From DQ towards DQG, one inequality at a time: H₂BPH₂⁺, (5e, 6o)

The model geometry is planar C2v, with these bond lengths in Å: B–P 1.92; B–H1, B–H2 1.19; P–H3, P–H4 1.40. Angles: H1–B–P 115°, H3–P–B 125°. H is the Coulomb Hamiltonian of 5 electrons in the 6 natural orbitals of a ²B₁ CASSCF/cc-pVDZ solution, with 9 inner orbitals (6 a₁, 1 b₁, 2 b₂) kept full. This finite model is defined by its integrals in double precision, and its lower bounds say nothing about the continuum.

Orbitals (C2v labels; main atomic weights):
1 (b₂): σ(B–H); B 2p 56%, H1/H2 1s 43%
2 (a₁): σ(B–H); H1/H2 1s 49%, B 2s 36%
3 (b₁): P 3pπ
4 (a₁): σ*(B–H); H1/H2 1s 49%, B 2s 40%
5 (b₂): σ*(B–H); H1/H2 1s 57%, B 2p 41%
6 (b₁): B 2pπ

The determinant Φ with occupations |221000⟩ and unpaired spins up lies at −367.4246 hartree. E is H's lowest doublet eigenvalue, in millihartree (mEh) from there, and −E will be called the correlation energy. Starting from the DQ lower bound, how much does each short violated inequality of type G buy?

Energy bounds are rounded outwards (lower ones down, upper ones up). The gaps and percentages that follow come from the printed numbers.

⟨H⟩ is linear in the one- and two-electron density matrices (the moments), so its minimum under conditions that every state obeys is a lower bound, here certified in interval arithmetic. The minimizing moments are called the optimum. With annihilators a, occupations n = a†a and their total N, ⟨B†B⟩ ≥ 0 for any linear combination B of monomials aa (D), a†a† (Q) or a†a (G). With S_z = S = 1/2, the sum rules are ⟨X(N↑ − 3)⟩ = ⟨X(N↓ − 2)⟩ = ⟨XS₊⟩ = 0 for X = 1 or a†a.

Full CI (54 ²B₁ functions) gives a state Ψ with the leading weights |221000⟩ 0.980, |111110⟩ 0.0071, |201002⟩ 0.0038, |021020⟩ 0.0031, |201200⟩ 0.0027, |021200⟩ 0.0022 and occupations 1.981, 1.978, 1.000, 0.017, 0.015, 0.008. Ψ proves E ≤ −33.090 and is numerically exact, so a lower bound's gap to that is its own slack. DQ gives E ≥ −60.7, a gap of 83% of the correlation energy, and DQG gives E ≥ −34.867 (5.4%, in 0.2 s). Each step below finds a few monomials that expose a violation in the last optimum, imposes the condition on all their combinations (a small block of its matrix), and minimizes again. Progress is given as a share of the way from DQ to DQG. Moments are uncertified, and those of the DQ optimum include the occupations 1.957, 1.970, 0.993, 0.026, 0.025, 0.029.

Step 1. The optimum violates G on orbitals 3 [P 3pπ] and 6 [B 2pπ]. For B = a†₃↑a₆↓, B†B = (1−n₃↑)n₆↓ = n₆↓ − n₃↑n₆↓ has the rounded mean 0.000 in Ψ, but −0.014 in that optimum. Then E ≥ −59.3, up by 1.4, and 5.4% of the way.

Step 2. The optimum violates G on orbitals 4, 5 [σ*(B–H)]. For B = a†₄↑a₅↑, B†B = (1−n₄↑)n₅↑ = n₅↑ − n₄↑n₅↑ has the mean 0.007 in Ψ, but −0.013 in that optimum. Then E ≥ −58.2, up by 1.1, and 9.7% of the way.

Step 3. The optimum violates G on orbitals 1, 2 [σ(B–H)] and 4, 5 [σ*(B–H)]. Take B₁ = a†₄↓a₂↓ and B₂ = a†₁↑a₅↑.
rounded mean of | Ψ | after step 2
B₁†B₁ = n₂↓(1−n₄↓) = n₂↓ − n₂↓n₄↓ | 0.985 | 0.983
B₂†B₂ = (1−n₁↑)n₅↑ = n₅↑ − n₁↑n₅↑ | 0.005 | 0.004
B₁†B₂ = a†₂↓a₄↓a†₁↑a₅↑ = −a†₁↑a†₂↓a₅↑a₄↓ | −0.045 | −0.124
In the last column the cross term's size exceeds the Cauchy–Schwarz limit √(0.983×0.004) = 0.063. For B = B₁ + 6B₂, ⟨B†B⟩ = 0.983 + 36×0.004 − 12×0.124 = −0.361, against 0.625 in Ψ. Then E ≥ −58.0, up by 0.2, and 10% of the way.

Step 4. The optimum violates G on orbitals 4, 5 [σ*(B–H)]. Take B₁ = a†₄↑a₅↓ and B₂ = a†₅↑a₄↓.
rounded mean of | Ψ | after step 3
B₁†B₁ = (1−n₄↑)n₅↓ = n₅↓ − n₄↑n₅↓ | 0.004 | −0.003
B₂†B₂ = n₄↓(1−n₅↑) = n₄↓ − n₄↓n₅↑ | 0.005 | −0.003
B₁†B₂ = a†₅↓a₄↑a†₅↑a₄↓ = −a†₅↑a†₅↓a₄↓a₄↑ | −0.004 | −0.009
The last column's −0.003 for B₁ is already impossible, and the cross term makes it worse. For B = B₁ + B₂, ⟨B†B⟩ = −0.003 − 0.003 − 2×0.009 = −0.024, against 0.001 in Ψ. Then E ≥ −55.5, up by 2.5, and 20% of the way.

Step 5. The optimum violates G on orbitals 1 [σ(B–H)] and 5 [σ*(B–H)]. Take B₁ = a†₅↑a₁↓ and B₂ = a†₁↑a₅↓.
rounded mean of | Ψ | after step 4
B₁†B₁ = n₁↓(1−n₅↑) = n₁↓ − n₁↓n₅↑ | 0.988 | 0.973
B₂†B₂ = (1−n₁↑)n₅↓ = n₅↓ − n₁↑n₅↓ | 0.005 | 0.006
B₁†B₂ = a†₁↓a₅↑a†₁↑a₅↓ = −a†₁↑a†₁↓a₅↓a₅↑ | 0.056 | 0.121
In the last column the cross term's size exceeds the Cauchy–Schwarz limit √(0.973×0.006) = 0.076. For B = B₁ − 6B₂, ⟨B†B⟩ = 0.973 + 36×0.006 − 12×0.121 = −0.263, against 0.496 in Ψ. Then E ≥ −55.0, up by 0.5, and 22% of the way.

Step 6. The optimum violates G on orbitals 1, 2 [σ(B–H)] and 4, 5 [σ*(B–H)]. Take B₁ = a†₄↑a₂↑, B₂ = a†₅↓a₁↓ and B₃ = a†₁↑a₅↑.
rounded mean of | Ψ | after step 5
B₁†B₁ = n₂↑(1−n₄↑) = n₂↑ − n₂↑n₄↑ | 0.985 | 0.984
B₂†B₂ = n₁↓(1−n₅↓) = n₁↓ − n₁↓n₅↓ | 0.988 | 0.973
B₃†B₃ = (1−n₁↑)n₅↑ = n₅↑ − n₁↑n₅↑ | 0.005 | 0.009
B₁†B₂ = a†₂↑a₄↑a†₅↓a₁↓ = −a†₂↑a†₅↓a₄↑a₁↓ | 0.001 | 0.001
B₁†B₃ = a†₂↑a₄↑a†₁↑a₅↑ = −a†₁↑a†₂↑a₅↑a₄↑ | −0.006 | −0.108
B₂†B₃ = a†₁↓a₅↓a†₁↑a₅↑ = a†₁↑a†₁↓a₅↓a₅↑ | −0.056 | −0.112
For B = B₁ + B₂ + 6B₃, the last column gives ⟨B†B⟩ = 0.984 + 0.973 + 36×0.009 + 2×0.001 − 12×0.108 − 12×0.112 = −0.357, against 1.411 in Ψ. Then E ≥ −52.6, up by 2.4, and 31% of the way.

Step 7. The optimum violates G on orbitals 2 [σ(B–H)] and 6 [B 2pπ]. Take B₁ = a†₆↑a₂↑ and B₂ = a†₂↓a₆↓.
rounded mean of | Ψ | after step 6
B₁†B₁ = n₂↑(1−n₆↑) = n₂↑ − n₂↑n₆↑ | 0.989 | 0.978
B₂†B₂ = (1−n₂↓)n₆↓ = n₆↓ − n₂↓n₆↓ | 0.004 | 0.001
B₁†B₂ = a†₂↑a₆↑a†₂↓a₆↓ = a†₂↑a†₂↓a₆↓a₆↑ | −0.061 | −0.097
In the last column the cross term's size exceeds the Cauchy–Schwarz limit √(0.978×0.001) = 0.031. For B = B₁ + 7B₂, ⟨B†B⟩ = 0.978 + 49×0.001 − 14×0.097 = −0.331, against 0.331 in Ψ. Then E ≥ −51.8, up by 0.8, and 34% of the way.

Step 8. The optimum violates G on orbital 2 [σ(B–H)]. For B = a†₂↑a₂↓, B†B = (1−n₂↑)n₂↓ = n₂↓ − n₂↑n₂↓ has the mean 0.004 in Ψ, but −0.007 in that optimum. Then E ≥ −51.2, up by 0.6, and 37% of the way.

Step 9. The optimum violates G on orbitals 1, 2 [σ(B–H)] and 4, 5 [σ*(B–H)]. Take B₁ = a†₄↓a₂↓, B₂ = a†₁↑a₅↑ and B₃ = a†₁↓a₅↓.
rounded mean of | Ψ | after step 8
B₁†B₁ = n₂↓(1−n₄↓) = n₂↓ − n₂↓n₄↓ | 0.985 | 0.982
B₂†B₂ = (1−n₁↑)n₅↑ = n₅↑ − n₁↑n₅↑ | 0.005 | 0.012
B₃†B₃ = (1−n₁↓)n₅↓ = n₅↓ − n₁↓n₅↓ | 0.005 | 0.010
B₁†B₂ = a†₂↓a₄↓a†₁↑a₅↑ = −a†₁↑a†₂↓a₅↑a₄↓ | −0.045 | −0.098
B₁†B₃ = a†₂↓a₄↓a†₁↓a₅↓ = −a†₁↓a†₂↓a₅↓a₄↓ | −0.006 | −0.101
B₂†B₃ = a†₅↑a₁↑a†₁↓a₅↓ = −a†₁↓a†₅↑a₅↓a₁↑ | 0.001 | −0.001
For B = B₁ + 4B₂ + 4B₃, the last column gives ⟨B†B⟩ = 0.982 + 16×0.012 + 16×0.010 − 8×0.098 − 8×0.101 − 32×0.001 = −0.290, against 0.769 in Ψ. Then E ≥ −49.9, up by 1.3, and 42% of the way.

Step 10. The optimum violates G on orbitals 5 [σ*(B–H)] and 6 [B 2pπ]. Take B₁ = a†₆↑a₆↓ and B₂ = a†₅↑a₅↓.
rounded mean of | Ψ | after step 9
B₁†B₁ = (1−n₆↑)n₆↓ = n₆↓ − n₆↑n₆↓ | 0.000 | 0.000
B₂†B₂ = (1−n₅↑)n₅↓ = n₅↓ − n₅↑n₅↓ | 0.004 | −0.002
B₁†B₂ = a†₆↓a₆↑a†₅↑a₅↓ = a†₅↑a†₆↓a₆↑a₅↓ | 0.000 | 0.005
The last column's −0.002 for B₂ is already impossible, and the cross term makes it worse. For B = B₁ − B₂, ⟨B†B⟩ = 0.000 − 0.002 − 2×0.005 = −0.012, against 0.004 in Ψ. Then E ≥ −49.7, up by 0.2, and 43% of the way.

Some later steps, taken in the same way:
step | type | the block's lowest eigenvalue | E ≥ | of the way | gap over −E
15 | G | −0.0077 | −47.9 | 50% | 45%
20 | G | −0.0048 | −46.9 | 53% | 42%
30 | G | −0.0018 | −46.2 | 56% | 40%
40 | G | −0.0015 | −45.8 | 58% | 38%

At step 10, withdrawing the block of step 1, 2, 3, 4, 5, 6, 7, 8, 9 or 10 would cost 0.2, under 0.1, under 0.1, 3.1, under 0.1, 2.9, 0.4, 0.5, 1.3 or 0.2 mEh. After step 40, the whole matrix still has an eigenvalue of −0.053 in G.